Gap of a valence-bond solid of spins 2, 1, 3/2 and 5/2

An infinite chain repeats the sites A, B, C, D, of spins 2, 1, 3/2, 5/2. H = Σhᵢ has 3P(3) on AB, P(5/2) on BC, 2P(3) + P(4) on CD and P(5/2) + P(7/2) + 3P(9/2) on DA, where P(J) projects two neighbours on total spin J. Bound the bulk gap Δ.

All bounds are rounded outwards (lower ones down, upper ones up). The percentage width comes from the printed bounds, as does the percentage after “at least”, which is rounded down.

The ground state Ω has n = 1, 1, 2, 3 spin-½ singlets on AB, BC, CD, DA, which caps J at 2, 3/2, 2, 3/2, and is unique by the AKLT argument. With x = Sᵢ·Sᵢ₊₁:
AB: J = 1, 2, 3 has x = −3, −1, 2, so h = (x + 3)(x + 1)/5
BC: J = 1/2, 3/2, 5/2 has x = −5/2, −1, 3/2, so h = (2x + 5)(x + 1)/20
CD: J = 1, 2, 3, 4 has x = −21/4, −13/4, −1/4, 15/4, so h = −(4x + 21)(4x + 13)(148x − 635)/80640
DA: J = 1/2, 3/2, 5/2, 7/2, 9/2 has x = −7, −11/2, −3, 1/2, 5, so h = (x + 7)(2x + 11)(16x² − 86x + 165)/11340

Upper bounds. The single mode ΣuᵢSᵢᶻΩ is orthogonal to Ω. Sᵢᶻ raises a bond's total spin J by at most 1, so the bond costs K|uᵢ − uᵢ₊₁|², with K the product of the top J's probability, the mean squared matrix element and the first penalty. Correlations are ⟨SᵢᶻSⱼᶻ⟩ = (Sᵢ+1)(Sⱼ+1)/3 times −n/(n+2) for each bond between.
bond | J: probability | squared element | K | −n/(n+2)
AB | 1: 1/2, 2: 1/2 | 2 → 3: 14/45 | 7/15 | −1/3
BC | 1/2: 4/9, 3/2: 5/9 | 3/2 → 5/2: 3/10 | 1/6 | −1/3
CD | 1: 9/16, 2: 7/16 | 2 → 3: 32/45 | 28/45 | −1/2
DA | 1/2: 8/15, 3/2: 7/15 | 3/2 → 5/2: 6/5 | 14/25 | −3/5
For uᵢ = (−1)ⁱ a cell has energy 1634/225 and squared norm 1993/87, so Δ ≤ 0.318. Multiplying uᵢ by 3, 2, 2, 4 on A, B, C, D changes these to 4813/75 and 6021/29, so Δ ≤ 0.310. Optimizing a plane wave that alters Ω's matrix-product tensors on 1, 2, 3 sites (19, 66, 254 parameters, 0.2 s) gives Δ ≤ 0.278, 0.242, 0.240 at a phase per cell of 0. On 2 sites, waves with Sᶻ = 0, 1, 2 give 0.242, 0.242, 0.650.

On three sites the penalized spins of the two bonds overlap by 6j symbols. The lowest sectors of h₁ + h₂ with several states in which both bonds can be penalized:
sites | total spin | bond spins | overlaps | least nonzero level
ABC | 3/2 | 3 × 5/2 | [[√2/10]] | 50E² − 200E + 147 = 0, E = (20 − √106)/10
ABC | 5/2 | 3 × 5/2 | [[√3/5]] | 25E² − 100E + 66 = 0, E = (10 − √34)/5
ABC | 7/2 | 3 × 5/2 | [[√10/5]] | 5E² − 20E + 9 = 0, E = (10 − √55)/5
BCD | 2 | 5/2 × 3 | [[√3/5]] | 4/5
BCD | 3 | 5/2 × 3,4 | [[3√5/10,√7/14]] | 140E³ − 560E² + 569E − 144 = 0, E = 0.3848
BCD | 4 | 5/2 × 3,4 | [[√3/2,1/2]] | 4E² − 16E + 13 = 0, E = (4 − √3)/2
CDA | 1 | 3 × 5/2 | [[√3/5]] | 4/5
CDA | 2 | 3,4 × 5/2,7/2 | [[13√14/70,3√42/70], [3√30/70,√10/70]] | 875E⁴ − 4375E³ + 6845E² − 4015E + 672 = 0, E = 0.2746
CDA | 3 | 3,4 × 5/2,7/2,9/2 | [[11√42/140,13√105/210,√210/84], [3√30/28,5√3/42,√6/84]] | 14700E⁴ − 117600E³ + 324997E² − 360385E + 134088 = 0, E = 0.7889
DAB | 3/2 | 5/2 × 3 | [[√3/5]] | 25E² − 100E + 66 = 0, E = (10 − √34)/5
DAB | 5/2 | 5/2,7/2 × 3 | [[9√7/35], [√70/35]] | 2/5
DAB | 7/2 | 5/2,7/2,9/2 × 3 | [[3√14/14], [8√21/63], [√6/18]] | 1
Over all sectors, listed or not, the nonzero levels are at least 0.5167 on ABC; 0.3847 on BCD; 0.2746 on CDA; 2/5 on DAB. As H² ≥ Σ(hᵢ + hᵢ₊₁)² − Σhᵢ², and h² is at most its largest weight times h, H² ≥ γH holds with γ, set by DA, equal to 0.2746 + 2/5 − 3, which is not positive.

Lower bounds. Let εₘ be the least nonzero level of m consecutive terms with open ends. Terms more than 1 apart commute, so their products are ≥ 0, and ‖h‖ ≤ 3. Squaring the block and adding its translates, as Knabe did, then gives Δ ≥ (mεₘ − 3)/(m − 1), which no length below makes positive. More flexibly, a semidefinite program makes Σᵢⱼhᵢhⱼ/(m − |i − j|) − γΣhᵢ/m + Y⊗1 − 1⊗Y ≥ 0 on the block, where Y acts on the excited states of m − 1 terms, within each total spin. Over all translates Y cancels and only distant products are missing, so H² ≥ γH and Δ ≥ γ.
m | largest matrix | εₘ ≥ | its total spin and sites | unknowns in Y | γ | seconds
2 | 4 | 0.2746 | 2, CDA | 7 | fails (≈ −0.60) | 0.06
3 | 11 | 0.2720 | 1, CDAB | 79 | 0.132 | 0.3
4 | 48 | 0.2636 | 2, BCDAB | 911 | 0.226 | 1
5 | 206 | 0.2649 | 0, ABCDAB | – | not run | 0.4

What mattered at m = 4. Each version of that inequality is limited by a worst block state (uncertified), whose products at distance 0, 1, … add up to about the best γ, in units of its energy. With Y = 0 it has 20, 65, 9, 6% of its energy on successive terms, whereas Y forces equal shares, on average over where the block starts.
version | % of its energy in the leading parts of h | products by distance | γ
Y = 0 | DA(5/2): 62, CD(3): 19, AB(3): 9, BC(5/2): 6, the rest: 4 | 1.364, −1.539, 0.150, 0.004 | none
no products beyond distance 1 | DA(5/2): 39, BC(5/2): 26, CD(3): 19, AB(3): 11, the rest: 5 | 1.415, −1.508 | none
full | DA(5/2): 49, BC(5/2): 22, CD(3): 19, AB(3): 8, the rest: 2 | 1.353, −1.282, 0.151, 0.005 | 0.226

So 0.226 ≤ Δ ≤ 0.240, a width of 5.8% of the upper bound. The bound from the best explicit u above is too high by at least 29%.